TM gap above band 4 of a rectangular photonic crystal of round rods, with plane group p2mg

Light in the plane of an infinite crystal obeys −∇²E = (2πν)² εE, for the field perpendicular to the plane, where ν is 1 over the vacuum wavelength. The cell is spanned by perpendicular vectors of lengths 1 and 1.5. With centres in fractional coordinates, ε = 9 in discs of radius 0.13 centred at (0, 1/2) and (1/2, 1/2); ε = 9 in discs of radius 0.06 centred at (1/4, 3/4) and (3/4, 1/4); and ε = 1 elsewhere. Bound max ν₄(k) and min ν₅(k) over the Brillouin zone.

Bounds, including that on |k|, are rounded outwards (lower ones down, upper ones up). So are the percentages that bound gap/midgap, which come from the printed bounds on ν.

Wave vectors are listed in the reciprocal basis, so exp(2πi G·r) is periodic for integers G = (h, j), and |G|² = h² + (4/9)j². The discs fill f = 2×π×0.13²/1.5 ≈ 0.07079 and 2×π×0.06²/1.5 ≈ 0.01508 of the cell. So ε has mean 1.687 and Fourier coefficients 8 × Σ f F S, where F = 2J₁(x)/x at x = 2π|G| × radius, and S is the mean of exp(−2πi G·r) over the centres. These are the first few, with each entry calculated from unrounded values:

G | G² | x | F | S | coefficient
(0, 1) | 4/9 | 0.54, 0.25 | 0.963, 0.992 | −1, 0 | −0.546
(1, 0) | 1 | 0.82, 0.38 | 0.919, 0.982 | 0, 0 | 0
(1, 1) | 13/9 | 0.98, 0.45 | 0.884, 0.975 | 0, 1 | 0.118
(0, 2) | 16/9 | 1.09, 0.50 | 0.859, 0.969 | 1, −1 | 0.370
(1, 2) | 25/9 | 1.36, 0.63 | 0.786, 0.951 | 0, 0 | 0
(2, 0) | 4 | 1.63, 0.75 | 0.702, 0.931 | 1, −1 | 0.285
(0, 3) | 4 | 1.63, 0.75 | 0.702, 0.931 | −1, 0 | −0.397

Write [g] for a function's matrix in the kept plane waves. Ritz's method, with [ε], gives upper bounds. By Cauchy–Schwarz, multiplication by a positive g is at least the operator that is [1/g]⁻¹ on those waves and 0 on the rest. Apply that to g = c − ε, with a constant c > 9. The omitted waves then decouple and see ε = c. So replacing [ε] by c − [1/g]⁻¹ gives lower bounds, so long as each omitted wave has |k + G|² ≥ cν².

Symmetry and time reversal leave 1/4 of the zone, a quadrilateral with corners Γ = (0, 0), Y = (0, 1/2), X = (1/2, 0) and S = (1/2, 1/2). There |k| ≤ 0.601, so c = (least omitted |G| − 0.601)²/0.84², rounded down, serves up to ν = 0.84. Where a coarse search puts the edges:

waves | next G² | c | ν₄ at (1/8, 1/2) | ν₅ at X | time
15 | 4 | 2.77 | ≤ 0.735, no lower bound | ≤ 0.737, no lower bound | 4 ms
47 | 97/9 | 10.1 | [0.532, 0.693] | [0.645, 0.727] | 11 ms
133 | 256/9 | 31.7 | [0.664, 0.680] | [0.7115, 0.7182] | 38 ms
349 | 676/9 | 92.1 | [0.6745, 0.6765] | [0.7160, 0.7172] | 0.3 s

With 349 waves, the symmetry points and corners have:

k | vacuum ν² | ν₄ | ν₅
Γ | 0, 4/9 (×2), 1 (×2) | [0.554, 0.556] | [0.783, 0.786]
Y | 1/9 (×2), 1 (×2), 10/9 (×4) | [0.673, 0.676] | [0.769, 0.773]
X | 1/4 (×2), 25/36 (×4) | [0.602, 0.605] | [0.716, 0.718]
S | 13/36 (×4), 5/4 (×4) | [0.545, 0.547] | [0.778, 0.781]

The quadratic form is convex in k. So on a triangle, the top Ritz value in the centre's four lowest states is greatest at a corner, and bounds ν₄ from above. Five triangles give ν₄ ≤ 0.7147:

corners | its ν there
Γ, Y, (1/4, 1/4) | 0.5743, 0.7147, 0.6490
Γ, X, (1/4, 1/4) | 0.5741, 0.6705, 0.6514
(1/4, 1/4), Y, (1/4, 1/2) | 0.6576, 0.6925, 0.6849
(1/4, 1/4), (1/4, 1/2), S | 0.6865, 0.6830, 0.5925
(1/4, 1/4), X, S | 0.6984, 0.6465, 0.5828

For ν₅, take the lower-bound form, replace it by its tangent in k at the centre, and add a large penalty, of rank four, on its own four lowest states there. The least eigenvalue is then at most ν₅², and concave in k, so it's least at a corner. Five triangles give ν₅ ≥ 0.6499:

corners | its ν there
Γ, Y, (1/4, 1/4) | 0.7655, 0.7447, 0.7557
Γ, (1/4, 0), (1/4, 1/4) | 0.7599, 0.7633, 0.7597
(1/4, 0), X, (1/4, 1/4) | 0.7601, 0.6499, 0.7633
(1/4, 1/4), Y, S | 0.7616, 0.7257, 0.6509
(1/4, 1/4), X, S | 0.7205, 0.6651, 0.7401

Now bisect the worst cell repeatedly, each half keeping its parent's bound if that is better.

triangles | max ν₄ ≤ | min ν₅ ≥ | gap/midgap ≥ | time
2 + 2 | 0.7518 | 0.5365 | not proved | 0.2 s
5 + 5 | 0.7147 | 0.6499 | not proved | 0.5 s
20 + 20 | 0.6798 | 0.7094 | 4.2% | 2.3 s
80 + 80 | 0.6765 | 0.7116 | 5.0% | 9.7 s

So 0.6765 < ν < 0.7116 has no TM mode. Conversely ν₄ ≥ 0.6745 at (1/8, 1/2) and ν₅ ≤ 0.7124 at (29/64, 0), which encloses both edges and limits the ratio to 5.5%. Before rounding, the cutoff's uncertainty in those two levels makes up nearly all of the enclosures' combined width. Those two Ritz states hold 62% and 20% of their electric energy where ε = 9.

TE modes fill this gap: band 4 runs from below 0.574 at S to above 0.839 at Y.

With 147 waves and other sizes:

radius | max ν₄ | min ν₅
0.115, 0.045 | [0.714, 0.740] | [0.726, 0.734]
0.125, 0.055 | [0.677, 0.700] | [0.713, 0.720]
0.135, 0.065 | [0.641, 0.660] | [0.699, 0.709]
0.145, 0.075 | [0.608, 0.623] | [0.683, 0.692]